Sums of squares for the cluster chain in a symmetry-breaking field

Each site n ∈ ℤ has a spin ½, with Pauli matrices Xₙ, Yₙ, Zₙ, and

H = Σₙ [−XₙZₙ₊₁Xₙ₊₂ − Xₙ − 2 Zₙ].

Bound the ground-state energy per site, e, by writing H as a constant plus squares.

Bounds are rounded outwards (lower ones down, upper ones up), but values after ≈ are rounded to the nearest. Gaps come from the printed numbers.

Term by term, e ≥ −4. Anticommuting terms do better: (−X₁Z₂X₃ − 2Z₁)² = 5, which leaves −X₁, so e ≥ −√5 − 1 ≥ −3.237.

A square A†A has a nonnegative mean, and a Pauli string's lies in [−1, 1]. Write ≃ for equality once summed over translates.
A = 9 − 4X₂ − 6Z₂ − 2X₂X₄ − 3X₁Z₂X₃ has A†A = 146 − 72X₂ − 108Z₂ + 16X₄ + 36X₁X₃ − 36X₂X₄ − 54X₁Z₂X₃ ≃ 146 − 56X₁ − 108Z₁ − 54X₁Z₂X₃.
The summand of H is then ≃ (1/56) A†A − 73/28 − (1/14) Z₁ − (1/28) X₁Z₂X₃, so e ≥ −73/28 − 1/14 − 1/28 = −19/7 ≈ −2.7143.

A better choice:
B = 11 + 6iY₃ − 12Z₃ − 2iX₁Y₂ − iZ₁Y₂ − 4X₃Z₄X₅ has B†B = 322 − 144X₃ − 264Z₃ − 24X₁Y₂Y₃ − 12Z₁Y₂Y₃ − 88X₃Z₄X₅ + 48Z₃Z₄X₅ ≃ 322 − 144X₁ − 264Z₁ − 24X₁Y₂Y₃ − 88X₁Z₂X₃ − 12Z₁Y₂Y₃ + 48Z₁Z₂X₃.
C = X₁Y₂ + 3iX₁Z₂ − 2Z₁Y₂ − 5iZ₁Z₂ − 7Y₁X₃ − 5iY₁Y₃ has C†C = 113 − 26X₂ − 70Z₃ + 20X₁Y₂Y₃ − 70X₁Z₂X₃ + 10Z₁Y₂Y₃ − 42Z₁Z₂X₃ ≃ 113 − 26X₁ − 70Z₁ + 20X₁Y₂Y₃ − 70X₁Z₂X₃ + 10Z₁Y₂Y₃ − 42Z₁Z₂X₃.
The summand of H is then ≃ (5/876) B†B + (1/146) C†C − 572/219 − (1/73) Z₁ − (4/219) X₁Z₂X₃ + (1/73) Z₁Z₂X₃, so e ≥ −572/219 − 1/73 − 4/219 − 1/73 = −194/73 ≈ −2.6575.

Matrix-product states of bond dimension χ give e ≤ −2.5575 (χ = 2) and −2.56312 (χ = 4 to 32). From its unrounded means, the best has ⟨B†B⟩ = 8.45 and ⟨C†C⟩ = 2.11. With their weights these contribute 0.0482 + 0.0145 = 0.0627 to its excess of about 0.0944 over −194/73, and the leftover strings the rest. The best product state found has −2.49152, which puts the correlation energy at about 0.07160. Gaps to −2.56312 below are fractions of that.

A semidefinite program finds the best squares built from all strings, of limited length, in a window of sites, with leftover terms of H bounded by their size:

most factors | most sites spanned | window | strings | e ≥ | gap | time
1 | 1 | 4 | 13 | −3.237 | 941% | 0.01 s
1 | 1 | 12 | 37 | −3.237 | 941% | 0.02 s
2 | 2 | 4 | 40 | −2.591 | 39% | 0.02 s
2 | 2 | 10 | 112 | −2.5651 | 2.8% | 0.3 s
2 | 3 | 6 | 100 | −2.5661 | 4.2% | 0.2 s
3 | 3 | 4 | 112 | −2.591 | 39% | 0.1 s
3 | 3 | 6 | 208 | −2.5661 | 4.2% | 2 s
2 | 3 | 10 | 184 | −2.56341 | 0.41% | 2 s

So −2.56341 ≤ e ≤ −2.56312. The lower bound comes from the row (2, 3, 10), by a separate certificate that is not printed. The row (2, 2, 10) falls from −2.5651 to −2.56671 when the squares may not use YₙXₙ₊₁ anywhere, −2.56671 without XₙYₙ₊₁, −2.5662 without XₙXₙ₊₁, −2.5660 without Yₙ, −2.5659 without XₙZₙ₊₁, −2.5659 without ZₙXₙ₊₁, −2.5658 without YₙYₙ₊₁ and −2.5658 without Xₙ. Other strings, which it uses no more than these, were not tested.

uncertified mean | best row's optimum | trial state
XₙZₙ₊₁Xₙ₊₂ | 0.453 | 0.452
Xₙ | 0.621 | 0.622
Zₙ | 0.745 | 0.745
XₙYₙ₊₁Yₙ₊₂ | 0.125 | 0.125
ZₙYₙ₊₁Yₙ₊₂ | 0.046 | 0.047
ZₙZₙ₊₁Xₙ₊₂ | 0.330 | 0.331